Extending a lower bound as orbitals are added: 6 electrons in 6 orbitals of protonated hydrogen cyanide with its C–N–H4 angle at 135°

Protonated hydrogen cyanide (CH₂N⁺, SMILES C#[NH+]), with its C–N–H4 angle set to 135°. It lies in the xy plane. Bond lengths in Å: C–N 1.13; C–H3 1.07; N–H4 1.02. We keep 6 electrons in 6 localized RHF/cc-pVDZ orbitals, and freeze the other 8. Filled in the mean field: 1 = σ(C–H3), 2 = σ(C–N–H4), 3 = πz(C–N). Empty: 4 = πz*(C–N), 5 = π*(C–N), 6 = σ*(C–H3).

Let a_p and b_p remove an up and a down electron from orbital p, and E_pq = a_p†a_q + b_p†b_q. Then H = Σ h_pq E_pq + ½ Σ (pq|rs) (E_pq E_rs − δ_qr E_ps) is defined by these rounded integrals, with h_pq = h_qp and (pq|rs) = (qp|rs) = (rs|pq). Any others are set to zero. That can drop small repulsion integrals, apart from their mean field, which we add to h. With that and the rounding, this H is only a model of the active space. Energies are in millihartree.
h11 = −3217, h22 = −3188, h33 = −3132, h44 = −2776, h55 = −2802, h66 = −2129, h12 = −17, h15 = −3, h16 = −307, h25 = 12, h26 = 4, h34 = 2
(11|11) = 725, (11|22) = 328, (11|33) = 377, (11|44) = 456, (11|55) = 476, (11|66) = 659, (22|22) = 580, (22|33) = 505, (22|44) = 477, (22|55) = 486, (22|66) = 299, (33|33) = 559, (33|44) = 533, (33|55) = 485, (33|66) = 343, (44|44) = 554, (44|55) = 509, (44|66) = 410, (55|55) = 558, (55|66) = 428, (66|66) = 682
(12|12) = 9, (13|13) = 16, (14|14) = 43, (15|15) = 48, (16|16) = 151, (23|23) = 22, (24|24) = 15, (25|25) = 106, (26|26) = 5, (34|34) = 152, (35|35) = 15, (36|36) = 9, (45|45) = 22, (46|46) = 22, (56|56) = 25
(11|16) = 36, (11|25) = −94, (11|26) = 3, (11|34) = 118, (22|16) = 65, (22|25) = 83, (22|26) = −4, (22|34) = −84, (33|16) = 79, (33|25) = 38, (33|26) = −3, (33|34) = −55, (33|56) = 3, (44|16) = 98, (44|25) = 4, (55|16) = 104, (55|25) = −21, (55|34) = 17, (66|16) = −30, (66|25) = −84, (66|26) = 3, (66|34) = 105
(12|15) = −18, (12|25) = −3, (12|26) = 6, (12|56) = −13, (13|14) = 24, (13|36) = 10, (13|46) = 17, (14|24) = 3, (14|36) = 17, (14|46) = 27, (15|25) = 4, (15|26) = −13, (15|56) = 30, (16|25) = −28, (16|34) = 35, (23|24) = −8, (23|45) = −16, (24|35) = −12, (25|26) = −3, (25|34) = −100, (25|56) = 3, (26|56) = −11, (35|45) = 4, (36|46) = 14

We have numbered the empty orbitals roughly in order of falling occupation, from a preliminary diagonalization of the whole active space. We begin with orbitals 1 to 5, dropping every term of H that has another, and then bring back orbital 6. H, E₀, the operators and the sums over orbitals always refer to the orbitals kept so far.

E₀ is the lowest energy of this finite-basis H for 6 electrons with total spin 0. ⟨H⟩ is linear in the moments γ_pq = ⟨E_pq⟩ and Γ(pq|rs) = ⟨E_pq E_rs⟩ − δ_qr γ_ps, the spin-free one- and two-electron reduced density matrices (RDMs). As H is real, we can take the state to be real, with γ_pq = γ_qp and Γ(pq|rs) = Γ(rs|pq) = Γ(qp|sr). Minimizing ⟨H⟩ over all values of the moments that meet a chosen set of necessary conditions is a semidefinite program, and gives a lower bound (the variational 2-RDM method, or bootstrap).

Our operators are the excitations E_pq, the triplet excitations M_pq = √6 b_p†a_q, the singlet pairs S_pq = b_q a_p + b_p a_q, the triplet pairs T_pq = √6 a_q a_p, the hole pairs S† and T†, and c_p = √2 a_p and c†. The square roots only clear fractions. Averaging a state over all directions of its spin leaves γ and Γ unchanged, so we always do so, for trial states too. Then γ and Γ determine the averages of our operators' products. Normal ordering gives
⟨E_pq†E_rs⟩ = δ_pr γ_qs + Γ(qp|rs)
⟨S_pq†S_rs⟩ = Γ(pr|qs) + Γ(ps|qr)
⟨T_pq†T_rs⟩ = Γ(pr|qs) − Γ(ps|qr)
For holes, add 2δ_pq w_rs + 2δ_rs w_pq − δ_ps w_rq − δ_rq w_ps to each Γ(pq|rs), where w = δ − γ.

The N-representability conditions that we impose are:
- Sum rules, two for the number of electrons and one for the total spin: Σ γ_pp = 6, Σ_r Γ(pq|rr) = 5γ_pq and Σ_r Γ(pr|rq) = −γ_pq.
- Box bounds: 0 ≤ γ_pp ≤ 2, 0 ≤ Γ(pp|qq) ≤ 4, and any other γ is within ±1 and Γ within ±2.
- ⟨A†A⟩ ≥ 0 for each single operator A above.
- The square O†O has ⟨O†O⟩ ≥ 0 for every real combination O of the operators in a chosen basis, so that their moment matrix ⟨A†B⟩ is positive semidefinite. It has a block for each type of operator, and the constant 1 counts as type E. Complete blocks give the P (S, T), Q (S†, T†) and G (E, M) conditions.

This H is small enough to diagonalize, so we do that first. To make a trial state, we take the main kets of the exact lowest state, and optimize and round their amplitudes. This trial state, which we don't normalize, gives an upper bound. In its kets, pq creates the singlet pair a_p†b_q† + a_q†b_p†, and pp creates a_p†b_p†.
ψ = 200|11 22 33⟩ − 28|11 22 44⟩ − 15|11 33 55⟩ + 11|11 25 34⟩ − 6|22 33 55⟩ − 5|11 25 33⟩ − 5|22 33 44⟩ − 4|11 23 45⟩ + 4|11 44 55⟩ − 3|11 22 55⟩ − 2|11 25 44⟩ − 2|11 33 44⟩ + 2|11 34 55⟩
Its energy is U ≈ −12520.844, and its correlation energy, counted from its first ket, is 57. The orbitals hold 2.00, 1.97, 1.94, 0.06 and 0.03 electrons. By the gap we mean U minus the lower bound, and by a gain or loss a rise or fall of the lower bound. We also solve with complete blocks beforehand, and use that bound and E₀ to judge our progress and decide when to stop.

We start with these operators in the basis:
Complete blocks: E, M, S, T
The bound is then −12528.80.

At each step we look for single operators or small groups that would rule out the current minimizer, and shortlist them, mainly by cheap estimates that use ψ. We try each candidate by solving again, and keep the one that raises the bound most per operator. Those that we show or work through are picked afterwards: the winner, and a sample that favours large gains and violations. Choices are made before rounding, and ties or very near ties are broken arbitrarily. Gains, losses and computed bounds follow from the rounded gaps, so a very small gain or loss shows as zero. Moments, matrix entries, weights and other diagnostics are each rounded from unrounded values, so they can disagree in the last digits, or show as zero when small. Numbers are computed in floating point unless they are called proved. Proved bounds are rounded outwards, and the windows between them come from the printed numbers, as do percentages. By the minimizer we mean the optimal moments, taken near their analytic centre if they aren't unique.

The dual solution is a certificate: it writes ⟨H⟩ as the bound plus nonnegative terms, such as weighted squares. A term's slack is its value in ψ, so the slacks add up to the gap and show where the bound, or ψ, falls short. In a tight certificate, an operator's square can therefore have a large weight only if the operator nearly annihilates ψ. A certificate's split into squares isn't unique, so squares that we quote in different places can come from different splits. If a square averages to −v at the minimizer, forcing it up to zero should raise the bound by about kv²/2, where k is its stiffness. A new operator often gains more than that, since it allows other squares too. One extra solve gives the stiffness of every square: 1/k = gᵀ(∇²Φ)⁻¹g, where g is the gradient of that average with respect to the independent moments, and Φ = −μ Σ log det is the interior-point solver's barrier, summed over the blocks and scalar inequalities, at the central path's point with μ = gap/200.

Step 1. The gap is 7.96. We try 22 candidates, and show 6.
Slack in each block or other part of the certificate, leaving out any that rounds to zero: single operators 0.5, E 4.8, M 1.4, S 1.3.
Terms with most slack, taking at most one from each block: the square of E22 − 0.96 E34 + 0.82 E25 − 3.43 + … with weight 219 has 1.7; the square of S44 + 0.77 S55 + 0.17 S33 + 0.13 S11 + … with weight 33 has 1.2; the square of M13 + 0.85 M14 + 0.1 M24 − 0.09 M31 + … with weight 22 has 0.6.
The off-diagonal moments that lower the minimizer's energy most, relative to ψ, are Γ(15|15) = −0.15 (−0.06 in ψ; coefficient 48 in ⟨H⟩, counting every term with this moment), Γ(14|14) = −0.15 (−0.05 in ψ; coefficient 43 in ⟨H⟩), Γ(22|34) = 0.010 (−0.009 in ψ; coefficient −168 in ⟨H⟩) and Γ(25|25) = −0.178 (−0.149 in ψ; coefficient 106 in ⟨H⟩).
add | lowest eigenvector of the enlarged matrix | eigenvalue −v | eigenvector's square in ψ | k | kv²/2 | gain
S11†, S22†, S55† | 0.7 S11† + 0.7 S22† + 0.1 S55† | −0.053 | 0.010 | 520 | 0.73 | 1.80
S11†, S33†, S44† | 0.7 S11† + 0.7 S33† + 0.2 S44† | −0.058 | 0.011 | 470 | 0.79 | 1.71
S11†, S33†, S44†, S55† | 0.8 S11† + 0.6 S33† + 0.1 S44† + 0.08 S55† | −0.082 | 0.016 | 470 | 1.6 | 3.87
S11†, S55† | S11† + 0.08 S55† | −0.024 | 0.012 | 6100 | 1.8 | 1.37
T13†, T23†, T45† | T23† − 0.2 T13† + 0.06 T45† | −0.011 | 0.0029 | 5100 | 0.31 | 0.42
T23†, T45† | T23† + 0.06 T45† | −0.010 | 0.0030 | 6400 | 0.32 | 0.40
We keep S11†, S33†, S44† and S55†. To see why S11† and S55† go together, note that S11†|22 33 55⟩ = S55†|11 22 33⟩. These kets have amplitudes −6 and 200 in ψ, so they cancel in S11† + 0.03 S55†. Its square averages to 0.0025 in ψ, against 0.0058 for S11† alone. The new certificate has S55† in the square of S11† + 0.13 S33† + 0.05 S44† + 0.05 S55†, with weight 194, and its cross terms with S55† supply 37 of the coefficient 48 of Γ(15|15) in ⟨H⟩.

Step 2. The gap is 4.09. We try 9 candidates, and show 6.
Slack by part: single operators 0.56, E 2.23, M 0.72, S 0.21, S† 0.37.
(a) The minimizer has Γ(12|12) = −0.004 (0.005 in ψ; coefficient 9 in ⟨H⟩) and Γ(15|15) = −0.088 (−0.057 in ψ; coefficient 48 in ⟨H⟩). For A = S22†, B = S11† and C = S55†,
⟨A†A⟩ = 4 − 4γ22 + 2Γ(22|22) = 0.021
⟨A†B⟩ = 2Γ(12|12) = −0.008, ⟨B†B⟩ = 4 − 4γ11 + 2Γ(11|11) = 0.012
⟨A†C⟩ = 2Γ(25|25) = −0.34, ⟨B†C⟩ = 2Γ(15|15) = −0.18, ⟨C†C⟩ = 4 − 4γ55 + 2Γ(55|55) = 3.89
So O = A + 0.8B + 0.1C has ⟨O†O⟩ = −0.042, against 0.0044 in ψ.
Adding S22† would give the enlarged matrix the lowest eigenvalue −0.038, whose eigenvector's square has stiffness 640, which suggests a gain of 0.46. It gains 0.69.
(b) The minimizer has Γ(13|14) = −0.011 (0.000 in ψ; coefficient 48 in ⟨H⟩) and Γ(33|34) = 0.011 (−0.008 in ψ; coefficient −110 in ⟨H⟩). For A = S11†, B = S34† and C = S33†,
⟨A†A⟩ = 4 − 4γ11 + 2Γ(11|11) = 0.012
⟨A†B⟩ = 2Γ(13|14) = −0.021, ⟨B†B⟩ = 2 − γ33 − γ44 + Γ(33|44) + Γ(34|43) = 0.030
⟨A†C⟩ = 2Γ(13|13) = 0.024, ⟨B†C⟩ = −2γ34 + 2Γ(33|34) = 0.013, ⟨C†C⟩ = 4 − 4γ33 + 2Γ(33|33) = 0.09
So O = A + 0.7B − 0.3C has ⟨O†O⟩ = −0.014, against 0.018 in ψ.
Adding S34† would give eigenvalue −0.013 and stiffness 3400, so we expect 0.29. It gains 0.42.
(c) The minimizer has γ55 = 0.038 (0.033 in ψ) and γ44 = 0.065 (0.057 in ψ). For A = T25† and B = T34†,
⟨A†A⟩ = 6 − 3γ22 − 3γ55 + Γ(22|55) − Γ(25|52) = 0
⟨A†B⟩ = Γ(23|54) − Γ(24|53) = 0.0064, ⟨B†B⟩ = 6 − 3γ33 − 3γ44 + Γ(33|44) − Γ(34|43) = 0.003
So O = A − 0.8B has ⟨O†O⟩ = −0.0083, against 0.00057 in ψ.
Adding T25† and T34† would give eigenvalue −0.0050 and stiffness 14000, so we expect 0.18. They gain 0.21.
Gains from other candidates: S12† → 0.03; T12† and T15† → 0.02; T15† and T25† → 0.02.
We keep S22†, which puts a singlet pair into σ(C–N–H4). Note that S22†|11 33 55⟩ = S55†|11 22 33⟩. These kets have amplitudes −15 and 200 in ψ, so they cancel in S22† + 0.075 S55†. Its square averages to 0.0015 in ψ, against 0.024 for S22† alone. The new certificate has S22† in the square of S22† + 0.46 S11† + 0.44 S33† + 0.11 S55† + 0.1 S44†, with weight 30, and its cross terms with S22† supply 12 of the coefficient 15 of Γ(24|24) in ⟨H⟩.

With 5 operators added, the gap is 3.40. We stop here, and accept this gap against the 2.129 that complete blocks would leave. We try removing each operator in turn, and drop 27 that add little. We keep these, with a gap of 3.60:
Block E: all but E11, E12, E13, E14, E15, E21, E31 and E41
Block M: all but M11
Block S: S11, S22, S25, S33, S34, S44, S55
Block S†: S11†, S22†, S33†, S44†, S55†

The sum-of-squares certificate for the conditions that we chose, rounded to rational numbers and verified in exact arithmetic, proves E₀ ≥ −12524.45.

With the trial state, we have proved −12524.45 ≤ E₀ ≤ −12520.84, a window of 3.61, or 6.3% of ψ's correlation energy. Our earlier diagonalization gave E₀ ≈ −12521.19, so the lower bound is off by 3.26 and the upper by 0.35.

Now bring back orbital 6, σ*(C–H3). That can lower E₀, so the last lower bound need not hold.

As before, we first diagonalize H, solve with complete blocks, and make a trial state:
ψ = 200|11 22 33⟩ − 29|11 22 44⟩ − 16|22 33 66⟩ − 15|11 33 55⟩ + 11|11 25 34⟩ − 5|11 25 33⟩ − 5|22 33 55⟩ − 4|11 23 45⟩ + 4|11 44 55⟩ + 4|13 22 46⟩ − 4|22 33 44⟩ − 3|11 22 55⟩ − 3|12 33 56⟩ + 2|11 22 34⟩ − 2|11 25 44⟩ − 2|11 33 44⟩ + 2|11 34 55⟩ + 2|22 44 66⟩ − |25 34 66⟩ + |33 55 66⟩
Its energy is U ≈ −12535.438, and its correlation energy, counted from its first ket, is 71. The orbitals hold 1.98, 1.97, 1.94, 0.06, 0.03 and 0.01 electrons, each rounded separately.

With the basis that we have, the bound is −15562.

No operator in the basis acts on the new orbital yet. So for as long as box bounds account for over 30% of the gap, we try whole classes of operators that do, and keep the class that gains most per operator if it closes at least a fifth of the gap. The gap is 3027.
Slack by part: box bounds 3009, single operators 7, E 2, M 3, S† 6.
Terms with most slack: 207(2 − Γ(16|66)) has 414; 151(2 + Γ(16|16)) has 278; 81(2 + Γ(16|55)) has 162.
Off the diagonal, the energy is lowered most by Γ(16|55) = −2 (0.00 in ψ; coefficient 208 in ⟨H⟩), Γ(16|44) = −2 (0.00 in ψ; coefficient 196 in ⟨H⟩), Γ(16|33) = −2 (0.00 in ψ; coefficient 158 in ⟨H⟩) and Γ(16|16) = −2 (−0.16 in ψ; coefficient 151 in ⟨H⟩).
add | gain
E16, E26, E36, E46, E56 | 1423
E16, E26, E36, E46, E56, E61, E62, E63, E64, E65, E66 | 2309
E61, E62, E63, E64, E65 | 1248
M16, M26, M36, M46, M56 | 2166
M16, M26, M36, M46, M56, M61, M62, M63, M64, M65, M66 | 2972
M61, M62, M63, M64, M65 | 2013
S16, S26, S36, S46, S56, S66 | 1712
S16†, S26†, S36†, S46†, S56†, S66† | 1273
T16, T26, T36, T46, T56 | 22
T16†, T26†, T36†, T46†, T56† | 16
We keep M16, M26, M36, M46 and M56.

The gap is 861.
Slack by part: box bounds 818, single operators 2, E 2, M 35, S 1, S† 3.
Terms with most slack: 151(2 + Γ(16|16)) has 278; 132(2 − Γ(16|66)) has 264; 28(2 + Γ(36|46)) has 56.
Off the diagonal, the energy is lowered most by Γ(16|16) = −2 (−0.16 in ψ; coefficient 151 in ⟨H⟩), Γ(34|66) = −1.00 (0.00 in ψ; coefficient 210 in ⟨H⟩), Γ(25|66) = 0.99 (0.00 in ψ; coefficient −168 in ⟨H⟩) and Γ(11|16) = −1.96 (0.00 in ψ; coefficient 72 in ⟨H⟩).
add | gain
E16, E26, E36, E46, E56 | 68
E16, E26, E36, E46, E56, E61, E62, E63, E64, E65, E66 | 826
E61, E62, E63, E64, E65 | 66
M61, M62, M63, M64, M65 | 520
M61, M62, M63, M64, M65, M66 | 806
S16, S26, S36, S46, S56, S66 | 798
S16†, S26†, S36†, S46†, S56†, S66† | 662
T16, T26, T36, T46, T56 | 21
T16†, T26†, T36†, T46†, T56† | 16
We keep M61, M62, M63, M64, M65 and M66.

Step 1. The gap is 55.2. We try 29 candidates, and show 8.
(a) The minimizer has γ66 = 0.06 (0.01 in ψ) and Γ(12|65) = 0.07 (0.00 in ψ; coefficient −26 in ⟨H⟩). For A = T16†, B = T25† and C = T34†,
⟨A†A⟩ = 6 − 3γ11 − 3γ66 + Γ(11|66) − Γ(16|61) = 0.01
⟨A†B⟩ = Γ(12|65) − Γ(15|62) = 0.11, ⟨B†B⟩ = 6 − 3γ22 − 3γ55 + Γ(22|55) − Γ(25|52) = 0.00
⟨A†C⟩ = Γ(13|64) − Γ(14|63) = −0.10, ⟨B†C⟩ = Γ(23|54) − Γ(24|53) = 0.01, ⟨C†C⟩ = 6 − 3γ33 − 3γ44 + Γ(33|44) − Γ(34|43) = 0
So O = A − 0.8B + 0.7C has ⟨O†O⟩ = −0.32, against 0.005 in ψ.
Adding T16†, T25† and T34† would give eigenvalue −0.15 and stiffness 230, so we expect 2.6. They gain 5.7.
(b) The minimizer has γ11 = 1.942 (1.98 in ψ), Γ(11|11) = 1.941 (1.98 in ψ), Γ(22|22) = 1.916 (1.949 in ψ), γ22 = 1.942 and Γ(11|22) = 3.879. For O = E11 − E22,
⟨O†O⟩ = [γ11 + Γ(11|11)] + [γ22 + Γ(22|22)] − 2Γ(11|22) = 3.8830 + 3.8580 − 7.7580 = −0.0170, against 0.072 in ψ.
Adding E11 would give eigenvalue −0.059 and stiffness 1000, so we expect 1.7. It gains 4.7.
(c) The minimizer has Γ(16|25) = 0.61 (0.03 in ψ; coefficient −56 in ⟨H⟩), Γ(16|34) = −0.62 (−0.04 in ψ; coefficient 70 in ⟨H⟩), γ44 = 0.07, γ55 = 0.06, Γ(16|61) = 0, Γ(25|43) = −0.08, Γ(25|52) = 0.02 and Γ(34|43) = 0.02. For O = E25 − E34 − 0.6 E61,
⟨O†O⟩ = [γ55 + Γ(25|52)] + [γ44 + Γ(34|43)] + 0.36[γ11 + Γ(16|61)] − 2Γ(25|43) − 1.2Γ(16|25) + 1.2Γ(16|34) = 0.08 + 0.09 + 0.70 + 0.16 − 0.73 − 0.74 = −0.44, against 0.87 in ψ.
Adding E61 would give eigenvalue −0.31 and stiffness 270, so we expect 13. It gains 31.2.
Gains from other candidates: E16 → 26.8; E16 and E61 → 35.5; E66 → 4.7; S66 → 5.8; S66† → 5.8.
We keep E61, which moves an electron from σ(C–H3) to σ*(C–H3).

Step 2. The gap is 23.97. We try 29 candidates, and show 8.
Terms with most slack: the square of E34 − 0.94 E22 − 0.84 E25 + 3.46 + … with weight 197 has 5; the square of M16 − 0.42 M55 − 0.42 M44 − 0.35 M22 + … with weight 182 has 2.9; the square of S11† + 0.91 S22† + 0.74 S33† + 0.2 S44† + … with weight 25 has 1.5.
(a) The minimizer has Γ(15|15) = −0.17 (−0.05 in ψ; coefficient 48 in ⟨H⟩), Γ(16|16) = −0.23 (−0.16 in ψ; coefficient 151 in ⟨H⟩), Γ(56|56) = −0.015 (0.004 in ψ; coefficient 25 in ⟨H⟩), Γ(11|11) = 1.97, Γ(55|55) = 0.031 and Γ(66|66) = 0.029. For O = S66 + 0.8 S55 + 0.2 S11,
⟨O†O⟩ = 2Γ(66|66) + 1.28Γ(55|55) + 0.08Γ(11|11) + 3.2Γ(56|56) + 0.8Γ(16|16) + 0.64Γ(15|15) = 0.058 + 0.040 + 0.158 − 0.048 − 0.184 − 0.109 = −0.085, against 0.057 in ψ.
Adding S66 would give eigenvalue −0.15 and stiffness 410, so we expect 4.6. It gains 4.22.
(b) The minimizer has Γ(16|34) = −0.13 (−0.04 in ψ; coefficient 70 in ⟨H⟩) and Γ(16|43) = −0.021 (0.012 in ψ; coefficient 70 in ⟨H⟩). For A = E16, B = E34, C = E43 and D = E61,
⟨A†A⟩ = γ66 + Γ(16|61) = 0.031
⟨A†B⟩ = Γ(16|43) = −0.021, ⟨B†B⟩ = γ44 + Γ(34|43) = 0.10
⟨A†C⟩ = Γ(16|34) = −0.13, ⟨B†C⟩ = Γ(34|34) = −0.30, ⟨C†C⟩ = γ33 + Γ(34|43) = 1.94
⟨A†D⟩ = Γ(16|16) = −0.23, ⟨B†D⟩ = Γ(16|34) = −0.13, ⟨C†D⟩ = Γ(16|43) = −0.02, ⟨D†D⟩ = γ11 + Γ(16|61) = 1.97
So O = A + 0.7B + 0.2C + 0.2D has ⟨O†O⟩ = −0.059, against 0.059 in ψ.
Adding E16 would give eigenvalue −0.089 and stiffness 900, so we expect 3.6. It gains 4.32.
Gains from other candidates: S16 → 2.91; S12† → 0.06; S66† → 4.04; T16, T25 and T34 → 0.92; T16 and T34 → 0.40; T16† and T25† → 0.31.
We keep E16, which moves an electron from σ*(C–H3) to σ(C–H3). Note that E16|22 33 66⟩ = E61|11 22 33⟩. These kets have amplitudes −16 and 200 in ψ, so they cancel in E16 + 0.08 E61. Its square averages to 0.0012 in ψ, against 0.014 for E16 alone. The new certificate has E16 in the square of E16 + 0.28 E34 + 0.13 E61 + 0.77 + …, with weight 100, and its cross terms with E16 supply 56 of the coefficient 70 of Γ(16|43) in ⟨H⟩.

Step 3. The gap is 19.65. We try 31 candidates, and show 13.
(a) The minimizer has Γ(36|36) = −0.17 (0.00 in ψ; coefficient 9 in ⟨H⟩) and Γ(14|14) = −0.15 (−0.04 in ψ; coefficient 43 in ⟨H⟩). For A = S33†, B = S11†, C = S44† and D = S66†,
⟨A†A⟩ = 4 − 4γ33 + 2Γ(33|33) = 0.108
⟨A†B⟩ = 2Γ(13|13) = 0.041, ⟨B†B⟩ = 4 − 4γ11 + 2Γ(11|11) = 0.064
⟨A†C⟩ = 2Γ(34|34) = −0.60, ⟨B†C⟩ = 2Γ(14|14) = −0.31, ⟨C†C⟩ = 4 − 4γ44 + 2Γ(44|44) = 3.84
⟨A†D⟩ = 2Γ(36|36) = −0.34, ⟨B†D⟩ = 2Γ(16|16) = −0.43, ⟨C†D⟩ = 2Γ(46|46) = −0.04, ⟨D†D⟩ = 4 − 4γ66 + 2Γ(66|66) = 3.93
So O = A + 0.9B + 0.2C + 0.2D has ⟨O†O⟩ = −0.10, against 0.079 in ψ.
Adding S66† would give eigenvalue −0.088 and stiffness 670, so we expect 2.6. It gains 4.41.
(b) The minimizer has Γ(36|36) = −0.17 (0.00 in ψ; coefficient 9 in ⟨H⟩), Γ(46|46) = −0.018 (0.003 in ψ; coefficient 22 in ⟨H⟩), Γ(33|33) = 1.91, Γ(34|34) = −0.30, Γ(44|44) = 0.060 and Γ(66|66) = 0.028. For O = S44 + S66 + 0.2 S33,
⟨O†O⟩ = 2Γ(44|44) + 2Γ(66|66) + 0.08Γ(33|33) + 4Γ(46|46) + 0.8Γ(34|34) + 0.8Γ(36|36) = 0.120 + 0.056 + 0.153 − 0.072 − 0.240 − 0.136 = −0.119, against 0.052 in ψ.
Adding S66 would give eigenvalue −0.17 and stiffness 310, so we expect 4.5. It gains 3.64.
Gains from other candidates: E13, E46 and E64 → 1.46; E13 and E64 → 1.02; E31 and E46 → 1.15; E46 → 0.07; E56 → 0.05; E64 → 0.10; S16 → 2.42; S16† → 0.69; S34† → 0.20; T16, T25 and T34 → 0.88; T16 and T34 → 0.46.
We keep S66†, which puts a singlet pair into σ*(C–H3). Note that S11†|22 33 66⟩ = S66†|11 22 33⟩. These kets have amplitudes −16 and 200 in ψ, so they cancel in S11† + 0.08 S66†. Its square averages to 0.0040 in ψ, against 0.029 for S11† alone. The new certificate has S66† in the square of S11† + 0.14 S33† + 0.13 S22† + 0.1 S66† + …, with weight 115, and its cross terms with S66† supply 47 of the coefficient 151 of Γ(16|16) in ⟨H⟩.

Step 4. The gap is 15.24. We try 30 candidates, and show 8.
Off the diagonal, the energy is lowered most by Γ(16|33) = −0.05 (0.00 in ψ; coefficient 158 in ⟨H⟩), Γ(16|22) = −0.05 (0.00 in ψ; coefficient 130 in ⟨H⟩), Γ(34|34) = −0.306 (−0.278 in ψ; coefficient 152 in ⟨H⟩) and Γ(16|16) = −0.185 (−0.157 in ψ; coefficient 151 in ⟨H⟩).
add | eigenvector | −v | in ψ | k | kv²/2 | gain
E13, E64 | 0.7 E13 + 0.5 E64 − 0.3 E24 − 0.2 E45 + … | −0.038 | 0.013 | 410 | 0.30 | 0.91
E31, E46 | 0.7 E46 + 0.5 E31 + 0.3 E45 + 0.3 E23 + … | −0.043 | 0.0089 | 390 | 0.36 | 1.18
E62 | 0.8 E25 − 0.5 E34 − 0.2 E43 − 0.04 E62 + … | −0.0038 | 0.0075 | 6800 | 0.05 | 0.18
E64 | 0.5 E24 + 0.4 E23 + 0.4 E45 − 0.4 E64 + … | −0.011 | 0.010 | 800 | 0.05 | 0.11
S16 | 0.7 S16 + 0.5 S55 + 0.4 S44 + 0.2 S34 + … | −0.027 | 0.010 | 2900 | 1.1 | 1.44
S66 | 0.7 S66 + 0.5 S44 + 0.4 S55 + 0.2 S34 + … | −0.10 | 0.013 | 340 | 1.7 | 1.66
S34† | 0.8 S11† + 0.6 S34† + 0.08 S66† − 0.07 S33† + … | −0.035 | 0.019 | 990 | 0.61 | 0.76
T16, T26, T34 | 0.8 T34 + 0.5 T26 + 0.4 T16 | −0.028 | 0.013 | 200 | 0.08 | 0.12
We keep S66, which takes a singlet pair from σ*(C–H3). Note that S66|22 33 66⟩ = S11|11 22 33⟩. These kets have amplitudes −16 and 200 in ψ, so they cancel in S66 + 0.08 S11. Its square averages to 0.00011 in ψ, against 0.025 for S66 alone. The new certificate has S66 in the square of S66 + 0.52 S55 + 0.42 S34 + 0.15 S11 + 0.08 S33 + …, with weight 21, and its cross terms with S66 supply 7.0 of the coefficient 9 of Γ(36|36) in ⟨H⟩.

Step 5. The gap is 13.58. We try 30 candidates, and show 6.
add | eigenvector | −v | in ψ | k | kv²/2 | gain
E26 | 0.6 E26 − 0.5 E25 + 0.5 E34 + 0.2 E44 + … | −0.024 | 0.0054 | 180 | 0.05 | 0.16
S12 | 0.8 S55 + 0.5 S44 − 0.1 S25 + 0.04 S12 + … | −0.0035 | 0.015 | 2500 | 0.02 | 0.06
S16 | 0.7 S16 + 0.5 S55 + 0.3 S44 − 0.2 S25 + … | −0.023 | 0.0092 | 4200 | 1.1 | 1.63
S25† | 0.7 S11† + 0.5 S33† − 0.3 S22† − 0.3 S25† + … | −0.0035 | 0.010 | 3100 | 0.02 | 0.05
S34† | 0.8 S11† + 0.6 S34† + 0.07 S66† + 0.04 S44† + … | −0.031 | 0.018 | 990 | 0.48 | 0.60
T25†, T34† | 0.7 T25† − 0.7 T34† | −0.0087 | 0.0021 | 8100 | 0.31 | 0.59
We keep S16, which takes a singlet pair from σ(C–H3) and σ*(C–H3). Since S16 takes an electron from the nearly empty σ*(C–H3), it nearly annihilates ψ, and its square averages to only 0.0012 there. The new certificate has S16 in the square of S16 − 0.15 S66 + 0.08 S34 + 0.03 S55 + …, with weight 355, and its cross terms with S16 supply 49 of the coefficient 60 of Γ(15|65) in ⟨H⟩.

Step 6. The gap is 11.95. We try 30 candidates, and show 8.
Slack by part: single operators 0.3, E 3.5, M 6.1, S 1.1, S† 1.0.
add | eigenvector | −v | in ψ | k | kv²/2 | gain
E12 | 0.6 E12 + 0.4 E55 + 0.3 E34 − 0.3 E33 + … | −0.0081 | 0.0088 | 960 | 0.03 | 0.08
E13 | 0.6 E45 − 0.6 E13 − 0.4 E32 − 0.1 E35 + … | −0.015 | 0.0083 | 340 | 0.04 | 0.03
E15 | 0.6 E15 − 0.5 E34 + 0.4 E22 − 0.3 E33 + … | −0.018 | 0.0032 | 230 | 0.04 | 0.07
E21 | 0.8 E25 − 0.6 E21 − 0.2 E55 + 0.2 E33 + … | −0.015 | 0.012 | 530 | 0.06 | 0.10
E31, E46 | 0.7 E46 + 0.5 E31 + 0.3 E45 + 0.2 E35 + … | −0.044 | 0.010 | 480 | 0.46 | 1.21
S12† | 0.7 S33† + 0.6 S12† + 0.2 S22† + 0.1 S11† + … | −0.029 | 0.0069 | 160 | 0.07 | 0.13
S34† | 0.8 S11† + 0.6 S34† + 0.07 S66† − 0.06 S33† + … | −0.034 | 0.015 | 910 | 0.53 | 0.51
T14†, T36† | 0.9 T14† + 0.4 T36† | −0.026 | 0.043 | 700 | 0.24 | 0.17
We keep E31 and E46. Since E31 puts an electron into the nearly full πz(C–N), it nearly annihilates ψ, and its square averages to only 0.062 there. The new certificate has E31 in the square of E46 + 0.61 E31 + 0.05 E35 − 0.03 E54 + …, with weight 56.

With 18 operators added, the gap is 10.74. We stop here, and accept this gap against the 6.42 that complete blocks would leave. We try removing each operator in turn, and drop E51, M23, M32, M45, M46 and M54, which add little. The gap is then 11.20.

The sum-of-squares certificate for the conditions that we chose, rounded to rational numbers and verified in exact arithmetic, proves E₀ ≥ −12546.65. These are some of its main squares:
weight | operator | slack
241 | E22 + 0.79 E33 + 0.69 E55 − 3.53 + … | 1.7
167 | S11† + 0.09 S66† + 0.08 S22† + 0.06 S55† + … | 0.8
158 | M44 + 0.9 M55 + 0.86 M66 + 0.83 M22 + … | 1.3
133 | E34 − 0.3 E33 − 0.3 E44 + 0.57 + … | 0.6
113 | E25 − 0.41 E44 − 0.36 E33 + 0.76 + … | 0.3

With the trial state, we have proved −12546.65 ≤ E₀ ≤ −12535.43, a window of 11.22, or 16% of ψ's correlation energy. Our earlier diagonalization gave E₀ ≈ −12536.25, so the lower bound is off by 10.40 and the upper by 0.82.

Here is a summary, with the gaps that complete blocks would leave, alone and with the T1 and T2 conditions (⟨O†O + OO†⟩ ≥ 0 for every cubic O):
orbitals | operators kept | gap | with P, Q and G | with T1 and T2 too
5 | 54 | 3.60 | 2.129 | 0.484
6 | 66 | 11.20 | 6.42 | 1.040